Ground-state phase diagram of the 3-state Potts model on the three-layer bcc(100) film

The infinite three-layer bcc(100) film consists of the integer points (x, y, z) with x ≡ y ≡ z mod 2 and z = 0, 2 (type A) or 1 (type B), with metric R² = x² + y² + z². Each site has one of 3 colours s, and H = Σ J δ(sᵢ, sⱼ), counting each pair once, with couplings labelled by symmetry class.

class | R² | example | pairs per site
1 | 3 | (0,0,0) to (1,1,1), A–B | 8/3
2 | 4 | (0,0,0) to (2,0,0), A–A, Δz = 0 | 4/3
2′ | 4 | (−1,1,1) to (1,1,1), B–B | 2/3

Bound the ground-state energy per site, E₀, for all real J₁, J₂ and J₂′.

With spatial averages P = ⟨δ(sᵢ, sⱼ)⟩, the energy per site is E = (8/3)J₁P₁ + (4/3)J₂P₂ + (2/3)J₂′P₂′. An inequality that holds in every state of a small cluster can be averaged over all the cluster's symmetry images. That makes it a linear constraint on these moments in any configuration, periodic or not. Below, a, b, c, … are the values on a cluster's sites, in order, and brackets give the classes of their pairs.

On the triangle a (0,0,0), b (−1,1,1), c (1,1,1) [ab, ac in class 1; bc in 2′], weights −1, 1, 1 give ⟨Σ N²⟩ = 3 − 4P₁ + 2P₂′ ≥ 1, or L₁ = 1 − 2P₁ + P₂′ ≥ 0. Here N is the total weight of the sites of one colour, and 3 integers with a given sum have the least Σ N² when as equal as possible.
On the triangle a (0,0,0), b (2,0,0), c (1,1,1) [ac, bc in 1; ab in 2], weights 1, 1, −1 give ⟨Σ N²⟩ = 3 − 4P₁ + 2P₂ ≥ 1, or L₂ = 1 − 2P₁ + P₂ ≥ 0.
On the tetrahedron a (0,0,0), b (2,0,0), c (1,−1,1), d (1,1,1) [ac, ad, bc, bd in 1; ab in 2; cd in 2′], unit weights give ⟨Σ N²⟩ = 4 + 8P₁ + 2P₂ + 2P₂′ ≥ 4+1+1, or L₃ = −1 + 4P₁ + P₂ + P₂′ ≥ 0.

These, with the obvious P₁ ≥ 0, P₂ ≥ 0, 1 − P₂ ≥ 0, P₂′ ≥ 0 and 1 − P₂′ ≥ 0, enclose a polytope with 8 vertices. As E is linear, its least value at a vertex bounds E₀ from below.

vertex | k with Lₖ = 0 | P₁ | P₂ | P₂′ | E
I | 1, 2 | 1 | 1 | 1 | (8J₁ + 4J₂ + 2J₂′)/3
II | – | 0 | 1 | 1 | (4J₂ + 2J₂′)/3
III | 1 | 1/2 | 1 | 0 | (4J₁ + 4J₂)/3
IV | 2 | 1/2 | 0 | 1 | (4J₁ + 2J₂′)/3
V | 1, 2 | 1/2 | 0 | 0 | 4J₁/3
VI | 3 | 1/4 | 0 | 0 | 2J₁/3
VII | 3 | 0 | 1 | 0 | 4J₂/3
VIII | 3 | 0 | 0 | 1 | 2J₂′/3

Periodic structures realize these:
I: colour 1 everywhere.
II: colour 2 on type A and colour 1 on type B.
III: colour 1 where x + y + z ≡ 1 mod 4; otherwise colour 2 (6-site cell).
IV: colour 1 where x + y + z ≡ 0 mod 4; otherwise colour 2 (6-site cell).
V: colour 1 where x − y ≡ 0 mod 4; otherwise colour 2 (6-site cell).
VI: colour 1 where 2x + 2y + z ≡ 1, 6 mod 8; colour 2 for 0, 2; otherwise colour 3 (6-site cell).
VII: colour 1 where x + y + z ≡ 1 mod 4; colour 2 for 3; otherwise colour 3 (6-site cell).
VIII: colour 1 where 2x + 2y + z ≡ 0, 2 mod 8; colour 2 for 1, 5; otherwise colour 3 (6-site cell).

As all 8 are realized, the bound is always exact. A realized vertex is a ground state wherever no adjacent vertex (in brackets) is lower, for example:
II: J₁ ≥ 0 (I), J₂′ ≤ 0 (VII), J₂ ≤ 0 (VIII).
III: 2J₁ + J₂′ ≥ 0 (I), J₂ ≤ 0 (V), J₁ ≤ 0 (VII).
IV: J₁ + J₂ ≥ 0 (I), J₂′ ≤ 0 (V), J₁ ≤ 0 (VIII).
V: 2J₁ + 2J₂ + J₂′ ≥ 0 (I), J₂ ≥ 0 (III), J₂′ ≥ 0 (IV), J₁ ≤ 0 (VI).
VI: J₁ ≥ 0 (V), 2J₂ ≥ J₁ (VII), J₂′ ≥ J₁ (VIII).
VII: J₂′ ≥ 0 (II), J₁ ≥ 0 (III), J₁ ≥ 2J₂ (VI), J₂′ ≥ 2J₂ (VIII).
VIII: J₂ ≥ 0 (II), J₁ ≥ 0 (IV), J₁ ≥ J₂′ (VI), 2J₂ ≥ J₂′ (VII).

The last table starts from the box in which each moment has its own range, and admits the Lₖ by cluster size. It counts the region's vertices and those that a structure realizes. The searches whose results were kept took 0.3 s.

inequalities | vertices | realized | relative volume
none | 8 | 4 | 1.60
up to 3 sites | 8 | 7 | 1.07
up to 4 sites | 8 | 8 | 1.00